The best order of 6 unequal parallel dipoles on a ring

6 classical particles move on a circle of radius 1: 2 of kind A (moment q = 1), 2 of kind B (moment q = 2) and 2 of kind C (moment q = 6). A pair at chord distance r adds qq′/r³. Find the order in the ground state, and enclose its energy E₀.

Bounds, including the cost of other orders, are rounded outwards (lower ones down, upper ones up), and the closest rival's energy down and its slack up. Percentages come from the printed bounds.

Clusters first. Each pair is best off diametrically opposite, which gives AA 1 × 0.125, AB 4 × 0.25, AC 4 × 0.75, BB 1 × 0.5, BC 4 × 1.5, CC 1 × 4.5. So E₀ ≥ 15.125. The sum of a triple's three such pair energies has the minimum (certified as below) AAB 0.943 (×2), AAC 2.255 (×2), ABB 1.503 (×2), ABC 3.503 (×8), ACC 7.991 (×2), BBC 5.142 (×2), BCC 10.881 (×2). Each pair lies in 4 triples, and dividing the total by 4 gives E₀ ≥ 21.36. The 15 clusters of 4, divided by 6, give 28.63. The 6 clusters of 5, divided by 4, give 37.47.

In a fixed cyclic order a pair's angle θ stays between 0 and 2π, and with r = 2 sin(θ/2) its energy has a second derivative of at least (3/32)qq′. Under shifts δ with Σqδ = 0, the pairs' Taylor terms ½ × (3/32)qq′(δ − δ′)² add up to (27/32)Σqδ², as Σq = 18. So trial angles with net torques G (per radian) bound their whole order by E ≥ E_trial − Σ (8/27)G²/q. Take ABBCAC at 0, 46.9, 101.4, 172.6, 235.6, 298.7 degrees. For each later particle, a row gives the distance, the pair energy and the torque on that particle, each calculated from the angles.
A₁ | 0.796, 3.967, 13.718 | 1.548, 0.5395, 0.662 | 1.996, 0.7547, 0.073 | 1.769, 0.1806, −0.143 | 1.02, 5.6608, −14.329
B₂ | 0.916, 5.2087, 15.17 | 1.78, 2.1291, 1.638 | 1.994, 0.2522, −0.029 | 1.62, 2.8221, −3.064
B₃ | 1.164, 7.6041, 15.932 | 1.842, 0.3198, 0.203 | 1.977, 1.5524, −0.354
C₄ | 1.045, 5.2578, 12.87 | 1.783, 6.3532, 4.845
A₅ | 1.046, 5.2354, 12.79
particle | G | slack
A₁ | 0.019 | 0.00011
B₂ | 0.003 | 1.3×10⁻⁶
B₃ | 0.051 | 0.00039
C₄ | −0.072 | 0.00026
A₅ | 0.111 | 0.0037
C₆ | −0.112 | 0.00062
The rows' pair energies sum to 11.1026 + 10.4121 + 9.4763 + 11.611 + 5.2354. The minimum for ABBCAC is therefore in [47.8323, 47.8374].

trial for ABBCAC | lower | upper | gap/E₀
equal spacing | −56 | 52 | 226%
equilibrium rounded to 5° | 37 | 49 | 25%
equilibrium rounded to 1° | 47.44 | 47.85 | 0.86%
equilibrium rounded to 0.1° | 47.8323 | 47.8374 | 0.011%
Measured from the final upper bound, the cluster bounds leave 68%, 55%, 40% and 22%.

The closest rival, ABCABC, taken at 0, 47.3, 118.4, 180, 227.3, 298.4, has the torques −0.052, 0.017, 0.035, −0.052, 0.017, 0.035, so it can't go below its energy less its slack, 47.8952 − 0.0019 = 47.8933. Certifying all 11 orders (up to rotation and reflection) at their equilibria, in interval arithmetic, took 0.02 s.
rank | order | spacings, each to the nearest degree | E, at least
1 | ABBCAC | 47, 55, 71, 63, 63, 61 | 47.83728
2 | ABCABC | 47, 71, 62, 47, 71, 62 | 47.8952
3 | ABCBAC | 47, 71, 71, 47, 62, 62 | 47.8988
4 | AACBBC | 40, 61, 71, 55, 71, 61 | 48.020
5 | ABACBC | 47, 47, 61, 72, 72, 61 | 48.106
6 | ABCACB | 46, 71, 63, 63, 71, 46 | 48.204
7 | AABCBC | 39, 46, 70, 72, 72, 60 | 48.632
8 | ABBACC | 47, 54, 47, 61, 92, 61 | 49.06
9 | ABABCC | 46, 46, 46, 70, 91, 61 | 49.51
10 | AABBCC | 39, 45, 54, 70, 91, 60 | 49.67
11 | AABCCB | 38, 45, 70, 91, 70, 45 | 50.17
The first equilibrium's energy is at most 47.83729. So 47.83728 ≤ E₀ ≤ 47.83729, and the ground state is ABBCAC. Any inequivalent order costs at least 0.057 more, about 0.12% of E₀.